Using the spin of an open shell in a 2-RDM bound: 6 electrons in 6 orbitals of the triplet B[C]=N[NH]

The triplet CH₃BN₂ (SMILES B[C]=N[NH], with its heavy atoms numbered from the left). Its heavy atoms lie in the xy plane. Bond lengths in Å: B–C 1.42; C–N3 1.23. We keep 6 electrons in 6 localized ROHF/6-31G* orbitals of the triplet, and freeze the other 22. Filled in the mean field: 1 = σ(B–C), 2 = sp(N4). Half filled: 3 = pz(C) − pz(N4), 4 = p(B) + p(C) + sp(N3). Empty: 5 = π*(B–C), 6 = σ*(B–C).

H = Σ h_pq E_pq + ½ Σ (pq|rs)(E_pq E_rs − δ_qr E_ps), where E_pq = a_p†a_q + b_p†b_q, and a and b annihilate up and down electrons. Our bounds are for this finite model, defined by these rounded integrals, with h_pq = h_qp, (pq|rs) = (qp|rs) = (rs|pq) and all others zero. Repulsion integrals under 3 were replaced by their mean field. All energies are in millihartree.
h11 = −2525, h22 = −2498, h33 = −2188, h44 = −1839, h55 = −1477, h66 = −1227, h12 = 2, h14 = −6, h15 = −3, h16 = 188, h24 = −16, h25 = −26, h26 = 12, h45 = 209, h46 = 10
(11|11) = 710, (11|22) = 186, (11|33) = 239, (11|44) = 421, (11|55) = 448, (11|66) = 603, (22|22) = 745, (22|33) = 538, (22|44) = 246, (22|55) = 180, (22|66) = 171, (33|33) = 530, (33|44) = 272, (33|55) = 216, (33|66) = 217, (44|44) = 372, (44|55) = 360, (44|66) = 385, (55|55) = 424, (55|66) = 447, (66|66) = 571
(13|13) = 8, (14|14) = 53, (15|15) = 21, (16|16) = 118, (23|23) = 66, (24|24) = 26, (25|25) = 6, (34|34) = 4, (36|36) = 4, (45|45) = 94, (46|46) = 21, (56|56) = 38
(11|12) = 4, (11|15) = 3, (11|16) = −80, (11|24) = −50, (11|25) = 21, (11|45) = −25, (11|46) = −5, (22|12) = −4, (22|14) = 5, (22|16) = −21, (22|24) = 92, (22|25) = −23, (22|26) = −7, (22|45) = −58, (33|16) = −35, (33|24) = 42, (33|25) = −5, (33|26) = −5, (33|45) = −65, (44|14) = −3, (44|16) = −34, (44|24) = −28, (44|25) = 15, (44|45) = −40, (44|46) = −3, (55|16) = −10, (55|24) = −37, (55|25) = 11, (55|45) = 17, (55|46) = −3, (66|12) = 3, (66|16) = −36, (66|24) = −44, (66|25) = 14, (66|45) = 12, (66|46) = −4
(12|14) = −11, (12|15) = 3, (12|56) = −8, (13|36) = −5, (14|15) = −10, (14|56) = 39, (15|26) = −4, (15|46) = 19, (16|24) = 7, (16|25) = −15, (16|45) = 73, (23|34) = 5, (24|25) = −9, (25|45) = −15, (26|46) = −4, (46|56) = 6

How cheaply can we narrow the window on the energy E of the lowest triplet, and how much comes from its spin alone? The variational 2-RDM (two-electron reduced density matrix) lower bound, or bootstrap, is a semidefinite program. Its unknowns are the one- and two-body moments (expectation values), and it minimizes ⟨H⟩ under conditions that the true state meets. The moments that it finds, the minimizer, need not be those of any state. They can be taken real, and averaged over spin rotations and the changes of orbitals' signs that leave H unchanged. For an open shell, averaging over rotations makes the program smaller but the bound weaker. We start with the sum rules ⟨N⟩ = 6, ⟨E_pq N⟩ = 6⟨E_pq⟩ and ⟨S²⟩ = 2, and with ⟨O†O⟩ ≥ 0 for every O that removes two electrons (the P condition), adds two (Q) or moves one (G). Our plan from the start is to take the state with Sz = S in place of the average over rotations. In the first step we compare that with some cheap conditions, and then we set a target for the gap. At each later step we try further conditions, going on to larger ones, up to a limit, if none gains much. We shortlist them by their results, and from that list keep the cheapest that meets the target, or else the cheapest that gains at least half as much as the best.

For orbital 1, say, α1 = a1†a1, β1 = b1†b1, α1′ = 1 − α1, n1 = E11, m1 = 2 − n1, q1 = n1 − 1, S1 is its spin, and s1 projects on single occupation. A configuration lists the number of electrons in each orbital. The upper bound comes from a trial state, here the lowest triplet eigenvector, at −8883.427. Its main configurations, with their weights rounded down, are 221100 99.3%, 121011 0.34%, 021102 0.23%, 221010 0.02%. Numbers are computed in floating point unless they are called proved. Proved bounds are rounded outwards. Unproved energies and gains can be off by 1 in their last digit, as we round them so that they add up. Working uses the printed numbers, an expectation value given without working uses the unrounded moments, and a 0 may be a small number rounded.

Step 1. P, Q and G give −8885.009, which leaves a gap of 1.582. We show a few of the moments, rounded, in units of 10⁻⁴. We mostly pick ones that differ a lot from the trial state's, or that a test below depends on.
moment | meaning | trial state | minimizer
m1n5 | holes in σ(B–C) times electrons in π*(B–C) | 46 | 77
m1n6 | holes in σ(B–C) times electrons in σ*(B–C) | 133 | 158
S1·S3 | spin correlation of σ(B–C) and orbital 3 | 4 | 15
S3·S5 | spin correlation of orbital 3 and π*(B–C) | 9 | −9
S3·S6 | spin correlation of orbital 3 and σ*(B–C) | −3 | 13
S4·S6 | spin correlation of orbital 4 and σ*(B–C) | 0 | 17
E51E64 | electrons from σ(B–C) to π*(B–C) and from orbital 4 to σ*(B–C) | 169 | 36
Against the trial state, the minimizer changes the terms of H that move no electrons by +2.22. Among the others, it saves most on moving two electrons from σ(B–C) and orbital 4 to π*(B–C) and σ*(B–C) (−1.47).

In this step we search separately for inequalities that involve the total spin, and reserve up to two numbered tests for them, even if other kinds of test promise more. To find the other numbered tests, we scan thousands of simple inequalities at the minimizer, and pick a few that it breaks, favouring short ones with a large estimated gain.

(1) While orbital 3 holds one electron, the other orbitals have spin ½ or 3/2, to make 1 in all. Then S3·S = ½(S² + S3² − (S − S3)²) is 1 or −½. So S3·S ≤ s3.
⟨S3·S⟩ = ⟨¾ s3 + S1·S3 + S2·S3 + S3·S4 + S3·S5 + S3·S6⟩ = ¾(9987) + 15 + 0 + 2487 + (−9) + 13 ≈ 9996
⟨s3 − S3·S⟩ = 9987 − 9996 = −9, which is impossible. The trial state gives 0.6.

(2) Let T = S1 + S6, the spin of σ(B–C) and σ*(B–C), and R = S − T. They must couple to spin 1, so T·S = ½(S² + T² − R²) is 0 if T² = 0, and otherwise has these ranges: T² = ¾, −½ to 1; T² = 2, −1 to 2. So 4 T² − 3 T·S ≥ 0.
⟨T²⟩ = ⟨¾ s1 + ¾ s6 + 2 S1·S6⟩ = ¾(28) + ¾(43) + 2(−25) = 3.25
⟨T·R⟩ = ⟨S1·S2 + S1·S3 + S1·S4 + S1·S5 + S2·S6 + S3·S6 + S4·S6 + S5·S6⟩ = −2 + 15 + (−1) + 10 + 0 + 13 + 17 + (−21) = 31
With T·S = T² + T·R, ⟨4 T² − 3 T·S⟩ = ⟨T² − 3 T·R⟩ = 3.25 − 3(31) ≈ −90, which is impossible. The trial state gives 17.2.

(3) X = α5 + α6 − α1′ takes integer values, so X(X − 1) ≥ 0.
⟨½X(X − 1)⟩ = ⟨α1′ − α1′α5 − α1′α6 + α5α6⟩ = 51 − 16 − 48 + 8 = −5, which is impossible. The trial state gives 0.5.

Erdahl's T1 condition is ⟨O†O + OO†⟩ ≥ 0 for any sum O of products of three annihilators. The three-body terms cancel. T2 is like T1, but for products of a creator followed by two annihilators. T2′ extends T2 by letting each of its two squares add its own single annihilators, on any of the same orbitals, to O. Braces limit O to some orbitals. Three sets in braces give the orbitals for each of O's three factors. Doublet or quartet limits O to that spin. We can ask that a few orbitals have a positive reduced density matrix, with only the electron numbers and spins that the other orbitals can complete. Its higher moments are new unknowns, shared with any other condition on those orbitals.
A condition's cost is its number of Lagrange multipliers: one for an equation or inequality, and r(r + 1)/2 for each spin block with r rows, which makes 2034 for P, Q and G. Its least eigenvalue is that of its matrix at the current minimizer, in the moments' units, with a row for each distinct product of operators. Its gain is the rise in the bound when we add it and solve again. A density matrix has a row for each allowed state. Higher moments are chosen to make the least eigenvalue as large as possible, even where kept conditions share them.
Instead of averaging over rotations, we can take the member |ψ⟩ of the multiplet with Sz = S. Its up and down moments are then separate unknowns, the sum rules say that N↑ − 4, N↓ − 2 and S₊ = Σ a_p†b_p annihilate it, and each block has one change in Sz instead of one spin.
To search for good orbitals for a type of condition, we estimate the gains of many choices, solve with up to three of the most promising, and list the best. Other candidates may just take the orbitals of a numbered test. In all we solve with 15 conditions, and list 9.
condition | cost | least eigenvalue | gain
(1) for every choice of orbitals | 6 | – | 0.019
(2) for every choice of orbitals | 15 | – | 0.061
(3) for every choice of orbitals | 20 | – | 0.186
density matrix of {1,5,6} | 103 | −0.48 | 0.526
T1 on {1,4,5,6} | 220 | −12 | 0.672
quartet T2 on {1,3,4,5,6} | 1275 | −10 | 0.775
T1 on {1,4,5}{1,3,4,6}{2,3,4,5,6} | 1901 | −22 | 1.100
T2′ on {1,4,5,6}†{3,6}{1,3,5,6} | 1921 | −28 | 0.834
P, Q and G for Sz = S | 5772 | – | 1.381
Taking Sz = S gains most in this table, but we put a low cap on the others' cost. Adding all of T1 instead would gain 1.154 at a cost of 2695. As planned, we take Sz = S from now on, and the gap falls to 0.201. We set a target of 0.04.

Step 2. The unit is now 10⁻⁵.
moment | meaning | trial state | minimizer
m2 | holes in sp(N4) | 51 | 86
m1n6 | holes in σ(B–C) times electrons in σ*(B–C) | 1332 | 1386
m2q3 | holes in sp(N4) times excess electrons in orbital 3 | 0 | 22
α2 − β2 | spin density of sp(N4) | 26 | 51
α4 − β4 | spin density of orbital 4 | 99585 | 99560

The negative eigenvalues of the whole T1 matrix, over spin orbitals, add up to −355 in those units, with most weight on products of the orbitals 156 (13%), 166 (9%), 116 (7%) and 146 (6%). Those of T2 add up to −1712, led by 1†16 (5%), 5†16 (4%), 4†16 (4%) and 6†16 (3%).

(4) X = α3 + β3 − β2′ takes integer values, so X(X − 1) ≥ 0.
⟨½X(X − 1)⟩ = ⟨β2′ − β2′α3 − β2′β3 + α3β3⟩ = 69 − 68 − 17 + 7 = −9, which is impossible. The trial state gives 0.

(5) X = m2 − q3, or 3 less the electrons in sp(N4) and orbital 3, takes integer values, so X² ≥ X.
⟨X⟩ = ⟨m2 − q3⟩ = 86 − 5 = 81
⟨X²⟩ = ⟨1 + 3 α2′ + 3 β2′ − α3 − β3 + 2 α2′β2′ − 2 α2′α3 − 2 β2′α3 − 2 α2′β3 − 2 β2′β3 + 2 α3β3⟩ = 100000 + 3(17) + 3(69) − 99989 − 17 + 2(9) − 2(17) − 2(68) − 2(6) − 2(17) + 2(7) = 68
⟨½X(X − 1)⟩ = ½(68) − ½(81) = −6.5, which is impossible. The trial state gives 4.

(6) This tests the amplitude for moving a pair from π*(B–C) to σ*(B–C) with the T1 operators u = a1a6b6, v = a1b4a5 and w = a1a5b5, writing (u,v) for ⟨u†v + vu†⟩.
(u,u) = ⟨α1α6β6 + α1′α6′β6′⟩ = ⟨α1′ − α1′α6 − α1′β6 + α6β6⟩ = 383 − 371 − 251 + 248 = 9
(v,v) = ⟨α1β4α5 + α1′β4′α5′⟩ = ⟨α1′ − α1′β4 − α1′α5 + β4α5⟩ = 383 − 17 − 146 + 18 = 238
(w,w) = ⟨α1α5β5 + α1′α5′β5′⟩ = ⟨α1′ − α1′α5 − α1′β5 + α5β5⟩ = 383 − 146 − 32 + 49 = 254
(u,v) = ⟨−a6†b6†b4a5⟩ = 47
(u,w) = ⟨a6†b6†b5a5⟩ = 73
(v,w) = ⟨b5†b4α1′ − b5†b4α5⟩ = −20 − (−19) = −1
For O = 5u − v − w, (O,O) = 25(9) + 238 + 254 − 10(47) − 10(73) + 2(−1) = −485, which is impossible. The trial state gives 57.

Spin-resolved P, Q and G count only the part of O|ψ⟩ whose spin equals its Sz = M ≥ 0. With O′ = [S₊, O] and O″ = [S₊, O′], its squared norm is ⟨O†O⟩ − ⟨O′†O′⟩/(2M + 2) + ⟨O″†O″⟩/(2(2M + 2)(2M + 3)).
We solve with 16 conditions, and list 12.
condition | cost | least eigenvalue | gain
(5) for every choice of orbitals | 15 | – | 0.009
density matrix of {2,3} | 26 | – | 0.029
(4) for every choice of orbitals | 30 | – | 0.029
T1 on {1}{5,6}{4,5,6} | 144 | −19 | 0.057
density matrix of {1,5,6} | 205 | – | 0.035
T2′ on {3,5} | 216 | −0.91 | 0.001
T1 on {6}{1,4,5}{1,4,5,6} | 252 | −20 | 0.096
T2′ on {4,5}†{1,6}{1,6} | 348 | −0.80 | 0.001
T1 on {1,4,5,6} | 620 | −22 | 0.112
spin-resolved P | 906 | −2.3 | 0.004
spin-resolved Q | 906 | −3.2 | 0.001
spin-resolved G | 3960 | −9.8 | 0.035
We keep T1 on {1}{5,6}{4,5,6}, and the gap falls to 0.144.

Step 3.
moment | meaning | trial state | minimizer
m2 | holes in sp(N4) | 51 | 78
m1n6 | holes in σ(B–C) times electrons in σ*(B–C) | 1332 | 1365
α2 − β2 | spin density of sp(N4) | 26 | 44
α3 − β3 | spin density of orbital 3 | 99994 | 99980
E61² | a pair from σ(B–C) to σ*(B–C) | −9738 | −9847

The negative eigenvalues of T1 add up to −240, led by 146 (8%), 456 (7%), 116 (6%) and 156 (6%). Those of T2 add up to −1175, led by 6†16 (4%), 5†16 (4%), 1†26 (4%) and 1†16 (3%).

(7) This tests the amplitude for moving two electrons from σ(B–C) and σ*(B–C) to orbital 4 and π*(B–C) with the T1 operators u = a1b1a6, v = a1a4b5 and w = a1a4b4.
(u,u) = ⟨α1β1α6 + α1′β1′α6′⟩ = ⟨α6 + α1′β1′ − α1′α6 − β1′α6⟩ = 383 + 273 − 363 − 276 = 17
(v,v) = ⟨α1α4β5 + α1′α4′β5′⟩ = ⟨α1′ − α1′α4 − α1′β5 + α4β5⟩ = 386 − 277 − 29 + 25 = 105
(w,w) = ⟨α1α4β4 + α1′α4′β4′⟩ = ⟨α1′ − α1′α4 − α1′β4 + α4β4⟩ = 386 − 277 − 16 + 23 = 116
(u,v) = ⟨−a4†b5†b1a6⟩ = 46
(u,w) = ⟨−a6†b1†b4a4⟩ = −30
(v,w) = ⟨−b5†b4α1′ + b5†b4α4⟩ = −(−17) + (−19) = −2
For O = 5u − 2v + w, (O,O) = 25(17) + 4(105) + 116 − 20(46) + 10(−30) − 4(−2) = −251, which is impossible. The trial state gives 42.

We solve with 12 conditions, and list 8.
condition | cost | least eigenvalue | gain
density matrix of {1,5,6} | 205 | – | 0.022
T2′ on {3,4} | 216 | −0.01 | 0.000
T1 on {1,4}{1,5}{4,5,6} | 400 | −10 | 0.047
T1 on {1,4,5,6} | 620 | −12 | 0.055
T2′ on {1,5}†{1,5}{1,6} | 744 | −7.1 | 0.013
spin-resolved P | 906 | −3.3 | 0.006
spin-resolved Q | 906 | −1.9 | 0.001
spin-resolved G | 3960 | −7.2 | 0.024
We keep T1 on {1,4}{1,5}{4,5,6}, and the gap falls to 0.097.

Step 4. The unit is now 10⁻⁶.
moment | meaning | trial state | minimizer
m1m2 | holes in σ(B–C) times holes in sp(N4) | 204 | 458
m2q3 | holes in sp(N4) times excess electrons in orbital 3 | 0 | 145
α3 − β3 | spin density of orbital 3 | 999944 | 999850
α4 − β4 | spin density of orbital 4 | 995849 | 995729
E61E54 | electrons from σ(B–C) to σ*(B–C) and from orbital 4 to π*(B–C) | −79115 | −79716
Against the trial state, the minimizer changes the terms of H that move no electrons by +0.208. Among the others, it saves most on moving two electrons from σ(B–C) and orbital 4 to π*(B–C) and σ*(B–C) (−0.093), then a pair from σ(B–C) to σ*(B–C) (−0.078), then two electrons from sp(N4) and orbital 4 to π*(B–C) (−0.034).

The negative eigenvalues of T1 add up to −1288, led by 156 (11%), 115 (6%), 126 (5%) and 114 (5%). Those of T2 add up to −5861, led by 1†26 (7%), 6†15 (5%), 1†16 (3%) and 6†16 (3%).

(8) X = m2 − 2 q3 takes integer values, so X² ≥ X.
⟨X⟩ = ⟨m2 − 2 q3⟩ = 643 − 2(60) = 523
⟨X²⟩ = ⟨4 + 5 α2′ + 5 β2′ − 4 α3 − 4 β3 + 2 α2′β2′ − 4 α2′α3 − 4 β2′α3 − 4 α2′β3 − 4 β2′β3 + 8 α3β3⟩ = 4000000 + 5(154) + 5(489) − 4(999955) − 4(105) + 2(70) − 4(153) − 4(488) − 4(43) − 4(105) + 8(60) = 439
⟨½X(X − 1)⟩ = ½(439) − ½(523) = −42, which is impossible. The trial state gives 40. Mixing in 42/82 ≈ 51% of the trial state would repair it, so alone it can close at most that much of the gap.

A triangle inequality says that the probabilities of an occupation pattern on three spin orbitals and of its opposite have a nonnegative sum.
We solve with 22 conditions, and list 12. From a long list like this one we also drop some at random, but never the best of all.
condition | cost | least eigenvalue | gain
(8) alone | 1 | – | 0.001
(8) for every choice of orbitals | 30 | – | 0.001
density matrix of {2,3,4} | 205 | – | 0.014
all triangle inequalities | 880 | −44 | 0.009
spin-resolved Q | 906 | −6.1 | 0.000
spin-resolved P | 906 | −6.5 | 0.001
T1 on {1,2,3,4,5} | 2660 | −49 | 0.016
T2 on {1,5,6}†{5,6}{1,2,5,6} | 2892 | −20 | 0.001
T2′ on {1,2,6}†{1,2}{1,5,6} | 3432 | −29 | 0.001
spin-resolved G | 3960 | −32 | 0.008
T2 on {2,4,5,6}†{1,4,5,6}{1,4,5,6} | 8432 | −104 | 0.021
all of T1 | 8610 | −119 | 0.069
We keep all of T1, and the gap falls to 0.028.

That meets the target. All three spin-resolved conditions, in place of our additions, would leave 0.160. Leaving out each addition in turn would lose 0.000, 0.000 and 0.069. So T1 on {1,4}{1,5}{4,5,6}, the costliest that the target can spare, could now be dropped, which would save 400 and leave a gap of 0.028. For comparison, P, Q and G for Sz = S would leave 0.000 with all of T2′ at a cost of 109632.

For the conditions that we kept, the Lagrange multipliers write H as a constant plus terms with nonnegative expectation values (a sum-of-squares certificate, too long to print). Rounding them and the trial state, checking in exact arithmetic and rounding the result outwards proves −8883.455 ≤ E ≤ −8883.426.
Evaluating the certificate in the trial state shows where the remaining gap is, rounded so as to add up: 0.001 in P, 0.019 in G and 0.008 in all of T1. The other conditions have under 0.001 each.